Density-matrix conditions for a 10-site piece of the triangular lattice in the Hubbard model

The sites, with one orbital each, lie on a triangular grid:

   1   2
 3   4   5   6
           7   8   9
                10

The 15 nearest-neighbour bonds are 1–2, 3–4–…–10, 1–3, 1–4, 2–4, 2–5, 5–7, 6–8 and 8–10. The Hamiltonian is H = −t Σ hᵢⱼ + U Σ nᵢ↑nᵢ↓, where hᵢⱼ = Σσ (c†ᵢσ cⱼσ + h.c.) hops along a bond. Here t = 1 and U = 4, so energies are in units of t.

We bound E₀, the lowest energy of this finite lattice model with six electrons and any spin, by minimizing ⟨H⟩ under conditions that every two-electron density matrix obeys. The dual solutions are verified in interval arithmetic.

Bounds are rounded outwards (lower ones down, upper ones up). Gaps, gains and their percentages come from the printed numbers, and those marked ≤ are rounded up.

The one-electron levels are −3.225, −2.562, −1.451, −0.282, 0.553, 1 (twice), 1.307, 1.562 and 2.097, so six free electrons close a shell below a gap of 1.169. The best determinant found, which breaks spin symmetry with |n↑ − n↓| up to 0.12, gives E₀ ≤ −10.7894 and a Lanczos vector of spin 0 over 14,400 determinants gives E₀ ≤ −11.9080, a correlation energy of 1.1186.

Averaged over spin rotations and the four permutations of the sites that preserve H, the one- and two-electron density matrices have 1331 distinct entries, which fix ⟨H⟩ and are tied by ⟨Σnᵢ⟩ = 6 and ⟨c†c(Σnᵢ − 6)⟩ = 0. Condition D asks for ⟨A†A⟩ ≥ 0 for every combination A of products cc, which gives blocks of 55 singlet and 45 triplet pairs. Alone, it lets all 15 electron pairs take the ground state of two electrons with the one-body terms divided by 5. That energy is at least −1.1889 for a singlet and −1.1574 for a triplet, so E₀ ≥ 15×(−1.1889) = −17.8335. This puts 5.01 electrons in one orbital.

Q does the same for c†c†, and G for c†c less a constant, with 100 charge and 100 spin operators. T1 and T2 ask for ⟨A†A + AA†⟩ ≥ 0 with A made of ccc or of c†cc, in which three-electron terms cancel; T2 has 1000 spin-½ and 450 spin-3/2 operators. Symmetry splits the blocks further.

conditions | largest block | seconds | E₀ ≥ | gap/correlation energy
DQ | 38 | 1.3 | −13.172 | 113%
DG | 66 | 2.3 | −12.062 | 14%
DQG | 66 | 2.8 | −12.0162 | 9.7%
DQG + T1 | 184 | 11 | −11.9826 | 6.7%
DQG + T2 terms within a bond | 74 | 2.5 | −12.0132 | 9.4%
DQG + T2 terms on any two sites | 182 | 4.3 | −11.9879 | 7.1%
DQG + T1 + T2 | 560 | 130 | −11.9204 | 1.1%

The optima found violate the missing conditions by these lowest eigenvalues, for A with a unit vector of coefficients over distinct products of spin orbitals.

optimum | Q (singlet, triplet) | G (charge, spin) | T1 (spin ½, 3/2) | T2 (spin ½, 3/2)
D | −1.9, −1.9 | −3.7, −10 | −2.0, −2.0 | −10, −10
DQ | imposed | −0.11, −0.21 | −0.058, −0.023 | −0.22, −0.23
DG | −0.047, ≥ 0 | imposed | −0.052, −0.0041 | −0.067, −0.016
DQG | imposed | imposed | −0.012, −0.0017 | −0.019, −0.011
DQG + T1 | imposed | imposed | imposed | −0.014, −0.011

A most violated T2 operator at the DQG optimum has 1%, 50% and 49% of its weight on one, two and three sites. Of the 0.0958 that T1 and T2 gain together, T1 alone brings 35% and T2 within bonds 3%. Taking one block out of DQG lowers its unrounded bound by 0.644 for D's singlets, 0.368 for G's spin block, 0.045 for Q's singlets, 0.034 for G's charge block and 0.011 for D's triplets, and by under 0.001 for Q's triplets. Some of the uncertified optimal moments compare with the symmetry-averaged trial state's as follows.

moment | DQ | DQG | all five | trial state
⟨n₁⟩ | 0.574 | 0.565 | 0.566 | 0.566
⟨n₂⟩ | 0.472 | 0.469 | 0.457 | 0.454
⟨n₃⟩ | 0.458 | 0.478 | 0.466 | 0.462
⟨n₄⟩ | 0.599 | 0.587 | 0.586 | 0.586
⟨n₅⟩ | 0.644 | 0.649 | 0.647 | 0.646
⟨n₁↑n₁↓⟩ | 0.008 | 0.035 | 0.038 | 0.038
⟨n₂↑n₂↓⟩ | 0.002 | 0.020 | 0.023 | 0.023
⟨n₃↑n₃↓⟩ | 0.002 | 0.016 | 0.018 | 0.018
⟨n₄↑n₄↓⟩ | 0.010 | 0.043 | 0.046 | 0.046
⟨n₅↑n₅↓⟩ | 0.016 | 0.046 | 0.052 | 0.054
⟨h₁₂⟩ | 0.829 | 0.810 | 0.818 | 0.821
⟨h₁₃⟩ | 0.951 | 0.949 | 0.949 | 0.950
⟨h₁₄⟩ | 1.023 | 1.020 | 1.026 | 1.028
⟨h₂₄⟩ | 0.964 | 0.957 | 0.960 | 0.960
⟨h₂₅⟩ | 0.672 | 0.690 | 0.666 | 0.660
⟨S₁·S₂⟩ | −0.116 | −0.077 | −0.075 | −0.075
⟨S₁·S₃⟩ | −0.162 | −0.114 | −0.114 | −0.113
⟨S₁·S₄⟩ | −0.250 | −0.144 | −0.144 | −0.144
⟨S₂·S₄⟩ | −0.192 | −0.119 | −0.116 | −0.115
natural occupation 2 | 1.954 | 1.929 | 1.919 | 1.917
natural occupation 3 | 1.814 | 1.799 | 1.856 | 1.870
natural occupation 4 | 0.046 | 0.080 | 0.073 | 0.073
natural occupation 5 | 0.046 | 0.073 | 0.061 | 0.055

As the electron number N varies, the first three rungs give these lower bounds.

N | best determinant | trial spin | E₀ ≤ | DQ | DG | DQG | last gap/correlation energy
2 | −5.97445 | 0 | −6.14687 | −6.14689 | −6.14689 | −6.14689 | ≤0.02%
3 | −8.160 | 1/2 | −8.416 | −8.568 | −8.449 | −8.432 | 6.3%
4 | −9.851 | 0 | −10.385 | −10.793 | −10.413 | −10.405 | 3.7%
5 | −10.668 | 1/2 | −11.336 | −12.141 | −11.466 | −11.428 | 14%
6 | −10.7894 | 0 | −11.9080 | −13.172 | −12.062 | −12.0162 | 9.7%
7 | −10.265 | 1/2 | −11.508 | −13.344 | −11.884 | −11.804 | 24%
8 | −9.057 | 0 | −10.567 | −12.872 | −11.089 | −10.985 | 28%